When does the finite-range well (1 − r⁴)²/r first bind in the s wave? Pointwise and averaged bounds

Take H = −∇² − g v(r) (ħ = 1, mass ½) in the continuum in three dimensions, with v(r) = (1 − r⁴)²/r for r < 1 and v = 0 beyond. Bound states with ℓ = 0 appear at g = g₁, g₂, …. Write the radial function at zero energy as f, and bound g₁ by iterating from f₀ = 1 − r²/3. Compare the start 1 − r⁴/5, and the case of ℓ = 1.

Bounds are rounded outwards (lower ones down, upper ones up), and Temple's parameter ρ is rounded down. Errors and gaps come from the printed numbers.

Let h = Gf be the bounded solution of −h″ − 2h′/r = v f on r ≤ 1 with h′(1) = −h(1), which joins on to the radial function 1/r outside. G has a positive kernel and eigenvalues 1/gⱼ, so g₁ lies between the extremes of f/Gf for any positive f (Collatz–Wielandt). Put fₙ₊₁ = Gfₙ.

v f₀ = 1/r − r/3 − 2r³ + 2r⁵/3 + r⁷ − r⁹/3
f₁ = 256/385 − r/2 + r³/36 + r⁵/15 − r⁷/84 − r⁹/90 + r¹¹/396
f₀/f₁ has its minimum 1/(256/385) = 385/256 ≈ 1.5039 at r = 0, and has its maximum (2/3)/(43/180) = 120/43 ≈ 2.7907 at r = 1. Indeed f₀ − (385/256)f₁ = r(6930 − 3072r − 385r² − 924r⁴ + 165r⁶ + 154r⁸ − 35r¹⁰)/9216 ≥ 0.
v f₁ = 256/(385r) − 1/2 + r²/36 − 512r³/385 + 16r⁴/15 − 17r⁶/252 + 256r⁷/385 − 29r⁸/45 + 25r¹⁰/462 + 4r¹²/45 − 47r¹⁴/2772 − r¹⁶/90 + r¹⁸/396
f₂ = 312073/907200 − 128r/385 + r²/12 − r⁴/720 + 256r⁵/5775 − 8r⁶/315 + 17r⁸/18144 − 128r⁹/17325 + 29r¹⁰/4950 − 25r¹²/72072 − 2r¹⁴/4725 + 47r¹⁶/753984 + r¹⁸/30780 − r²⁰/166320
f₁/f₂ has its minimum (256/385)/(312073/907200) = 6635520/3432803 ≈ 1.9330 at r = 0, and has its maximum (43/180)/(72760648/654729075) ≈ 2.1496 at r = 1. Then f₃ and f₄ are found in the same way, but not written out.

G is symmetric, so aᵢ₊ⱼ = ∫₀¹ r² v fᵢ fⱼ dr depends only on i + j, and each aₖ/aₖ₊₁ is a Rayleigh quotient above g₁.
a₀ = 1/2 − 1/6 − 17/54 + 1/6 + 7/90 − 1/18 + 1/126 = 407/1890 ≈ 0.2153439
a₁ ≈ 0.1012252, a₀/a₁ ≈ 2.127375
a₂ ≈ 0.04858033, a₁/a₂ ≈ 2.083666
a₃ ≈ 0.02339967, a₂/a₃ ≈ 2.076112
a₄ ≈ 0.01127861, a₃/a₄ ≈ 2.074694

Temple's inequality needs a number ρ ≤ g₂. Here Tr G = ∫₀¹ r v dr = 32/45 ≈ 0.71111, so g₁ ≤ a₁/a₂ ≤ 2.084 gives g₂ ≥ 1/(32/45 − 1/2.084) ≥ 4.32. With ρ = 4.32, g₁ ≥ (ρaₖ₊₁ − aₖ)/(ρaₖ₊₂ − aₖ₊₁) if the numerator is positive, and k = 0 gives about 0.221949/0.108642. The row for fₙ gives the extremes of fₙ₋₁/fₙ, and then Temple's lower and Rayleigh's upper bound from the unrounded moments up to a₂ₙ, each pair with its relative gap.

iterate | least ratio | greatest | gap/g₁ | Temple | Rayleigh | gap/g₁
f₁ | 1.50 | 2.80 | 63% | 2.042 | 2.0837 | 2.0%
f₂ | 1.93 | 2.150 | 11% | 2.07338 | 2.07470 | 0.064%
f₃ | 2.042 | 2.088 | 2.2% | 2.074317 | 2.074367 | 0.0024%
f₄ | 2.0677 | 2.0768 | 0.44% | 2.0743521 | 2.07435407 | 0.000095%

A validated node count gives 2.074353565 < g₁ < 2.074353566, and g₂ ≈ 10.55. Measured from the middle of that interval, the last step divided the least ratio's error by 4.9 and Rayleigh's by 27. Knowing g₂ ≥ 10.5 would raise Temple's bound at f₂ to 2.0743446, and cut its error from 0.047% to 0.00043%.

Starting instead from f₀ = 1 − r⁴/5:
v f₀ = 1/r − 11r³/5 + 7r⁷/5 − r¹¹/5
f₁ = 2048/2925 − r/2 + 11r⁵/150 − 7r⁹/450 + r¹³/910
f₀/f₁ has its minimum 1/(2048/2925) = 2925/2048 ≈ 1.4282 at r = 0, and has its maximum (4/5)/(136/525) = 105/34 ≈ 3.0882 at r = 1. Indeed f₀ − (2925/2048)f₁ = r(102375 − 28672r³ − 15015r⁴ + 3185r⁸ − 225r¹²)/143360 ≥ 0.
v f₁ = 2048/(2925r) − 1/2 − 4096r³/2925 + 161r⁴/150 + 2048r⁷/2925 − 149r⁸/225 + 2161r¹²/20475 − 727r¹⁶/40950 + r²⁰/910
f₂ = 2003776/5457375 − 1024r/2925 + r²/12 + 2048r⁵/43875 − 23r⁶/900 − 1024r⁹/131625 + 149r¹⁰/24750 − 2161r¹⁴/4299750 + 727r¹⁸/14004900 − r²²/460460
f₁/f₂ has its minimum (2048/2925)/(2003776/5457375) = 776160/407017 ≈ 1.9069 at r = 0, and has its maximum (136/525)/(903424/7571025) = 245157/112928 ≈ 2.1709 at r = 1.
a₀ = 1/2 − 2/5 + 23/125 − 6/175 + 1/450 = 1984/7875 ≈ 0.2519365
a₁ ≈ 0.11662732, a₀/a₁ = 2235255/1034752 ≈ 2.160184
a₂ ≈ 0.055834244, a₁/a₂ ≈ 2.088813
So a₁/a₂ gives g₁ ≤ 2.089, an error of 0.71% instead of 0.45%, and f₁/f₂ lies between 1.90 and 2.171, a gap of 13% instead of 11%.

For ℓ = 1, the radial function is r f, −h″ − 4h′/r = v f with h′(1) = −3h(1), and aᵢ₊ⱼ = ∫₀¹ r⁴ v fᵢ fⱼ dr. From f₀ = 1 − 3r²/5:
v f₀ = 1/r − 3r/5 − 2r³ + 6r⁵/5 + r⁷ − 3r⁹/5
f₁ = 2176/10395 − r/4 + r³/30 + r⁵/20 − 3r⁷/175 − r⁹/108 + 3r¹¹/770
f₀/f₁ has its minimum 1/(2176/10395) = 10395/2176 ≈ 4.7771 at r = 0, and has its maximum (2/5)/(127/6300) = 2520/127 ≈ 19.843 at r = 1. Indeed f₀ − (10395/2176)f₁ = r(51975 − 26112r − 6930r² − 10395r⁴ + 3564r⁶ + 1925r⁸ − 810r¹⁰)/43520 ≥ 0.
v f₁ = 2176/(10395r) − 1/4 + r²/30 − 4352r³/10395 + 11r⁴/20 − 44r⁶/525 + 2176r⁷/10395 − 97r⁸/270 + 59r¹⁰/825 + 37r¹²/540 − 48r¹⁴/1925 − r¹⁶/108 + 3r¹⁸/770
f₂ = 7351/255150 − 544r/10395 + r²/40 − r⁴/840 + 544r⁵/51975 − 11r⁶/1080 + r⁸/1050 − 544r⁹/280665 + 97r¹⁰/35100 − 59r¹²/148500 − 37r¹⁴/128520 + 3r¹⁶/36575 + r¹⁸/40824 − 3r²⁰/354200
f₁/f₂ has its minimum (2176/10395)/(7351/255150) = 587520/80861 ≈ 7.2658 at r = 0, and has its maximum (127/6300)/(12040648/6844894875) ≈ 11.460 at r = 1.
a₀ = 1/4 − 1/5 − 41/200 + 6/25 + 7/300 − 3/35 + 9/400 = 379/8400 ≈ 0.04511905
a₁ ≈ 0.0041100059, a₀/a₁ ≈ 10.97785
a₂ ≈ 0.00040439237, a₁/a₂ ≈ 10.16341
a₃ ≈ 0.000040774506, a₂/a₃ ≈ 9.917775
a₄ ≈ 4.1469583×10⁻⁶, a₃/a₄ ≈ 9.832389
Tr G² = 22/1701 ≈ 0.012934 and g₁ ≤ a₁/a₂ ≤ 10.164 allow ρ = 17.5. Temple's quotient at f₂ is about 0.000309161/0.0000317973, so the moments give 9.722 ≤ g₁ ≤ 9.833, while f₁/f₂ lies between 7.26 and 11.46. These gaps are 1.1% and 43% of the node count's g₁ ≈ 9.781.